Random isotopes in a harmonic triangular lattice: the zero-point energy

Atoms of mass 1 on an infinite triangular lattice move in two dimensions. A spring along the unit vector d costs ½K(d·(x_i − x_j))², with K = 2 to first neighbours (3 springs per atom) and K = 1 to second neighbours (3 springs per atom). Independently, with probability 1/3, each atom has its mass multiplied by 4.
Bound the quantum ground-state energy per atom, e, with ħ = 1.

Bounds and ranges, including those in percent, are rounded outwards (lower ends down, upper ends up). Gaps and other percentages come from the printed bounds.

Let ξ = 1 or 1/4 be the factor on an atom's inverse mass, so that ξ_k = ⟨ξᵏ⟩ = 3/4, 11/16, 43/64, 171/256. With D the force-constant matrix in mass-weighted coordinates, e = ½ tr √D per atom. This is 2.90396 to 2.90411 if every ξ = 1, and 1.45198 to 1.45206 if every ξ = 1/4. It is jointly concave in the ξ's and, as a trace norm, jointly convex in their square roots. By Jensen's inequality, the uniform crystal with ξ = 3/4 gives e ≤ 2.5151, and that with ξ = 25/36 = ⟨√ξ⟩² gives e ≥ 2.4199. The latter is also the energy of two pure domains, up to rounding.

At most μ₀ = 2 modes per atom can have ω > 0. The moments μ_k = tr Dᵏ per atom are sums over closed walks on the atoms. Staying has the matrix weight Σ K ddᵀ/m, and stepping along a spring −K ddᵀ/m. Using one atom j times brings a factor ξ_j:
μ₁ = 18ξ₁ = 27/2
μ₂ = 162ξ₂ + 30ξ₁² = 513/4
μ₃ = 1458ξ₃ + 810ξ₁ξ₂ − (81/2)ξ₁³ = 176661/128
μ₄ = 13122ξ₄ + 9720ξ₁ξ₃ + 4962ξ₂² − 762ξ₁²ξ₂ + (339/2)ξ₁⁴ = 8072871/512

Now 2e sums ω over the modes, and μ_k sums ω²ᵏ. By Hölder's inequality, e ≤ ½√(μ₀μ₁) ≤ 2.5981 and e ≥ ½√(μ₁³/μ₂) ≥ 2.1899. Polynomials that are nonnegative for ω ≥ 0 and have no odd power beyond ω, summed over the modes, do better:
(ω − 1.5)²(ω − 3.5)²(ω² + 10ω + 30.25) = ω⁶ − 34.25ω⁴ + 576.4375ω² − 1312.5ω + 833.765625 ≥ 0, so 2625e ≤ 833.765625μ₀ + 576.4375μ₁ − 34.25μ₂ + μ₃, or e ≤ 2.4523.
ω(ω − 3)⁴(ω³ + 12ω² + 52.2ω + 86.4) = ω⁸ − 37.8ω⁶ + 567ω⁴ − 5103ω² + 6998.4ω ≥ 0, so 13996.8e ≥ 5103μ₁ − 567μ₂ + 37.8μ₃ − μ₄, or e ≥ 2.3273.

Such polynomials with n double roots need the moments up to μ_2n, and the best roots are Gauss nodes. The moments are exact, from an expansion in the fluctuations of ξ with the listed number of terms.
n | μ_2n/μ_(2n−1) | terms | e ≥ | e ≤ | gap/upper bound | seconds from n − 1 to n
2 | 11.4 | 3546 | 2.353 | 2.450 | 4.0% | 0.01
3 | 12.1 | 43782 | 2.401 | 2.433 | 1.3% | 0.1
4 | 12.6 | 487416 | 2.4139 | 2.4283 | 0.59% | 2
The moments haven't caught up with the lower bound from uniform crystals, and 2.4199 ≤ e ≤ 2.4283.

The random mixture lies at most 0.35% above two pure domains. At other probabilities, with n = 3 or the domains for the lower bound:
probability | μ₁ | μ₂ | e ≥ | e ≤ | excess over domains
0.1 | 16.65 | 172.48125 | 2.7587 (domains) | 2.7664 | at most 0.28%
0.25 | 14.625 | 143.84 | 2.5409 (domains) | 2.5519 | at most 0.44%
0.5 | 11.25 | 97.78125 | 2.1779 (domains) | 2.1918 | at most 0.64%
0.75 | 7.875 | 53.836 | 1.8149 (domains) | 1.8287 | at most 0.76%
0.9 | 5.85 | 28.48125 | 1.5971 (domains) | 1.6070 | at most 0.62%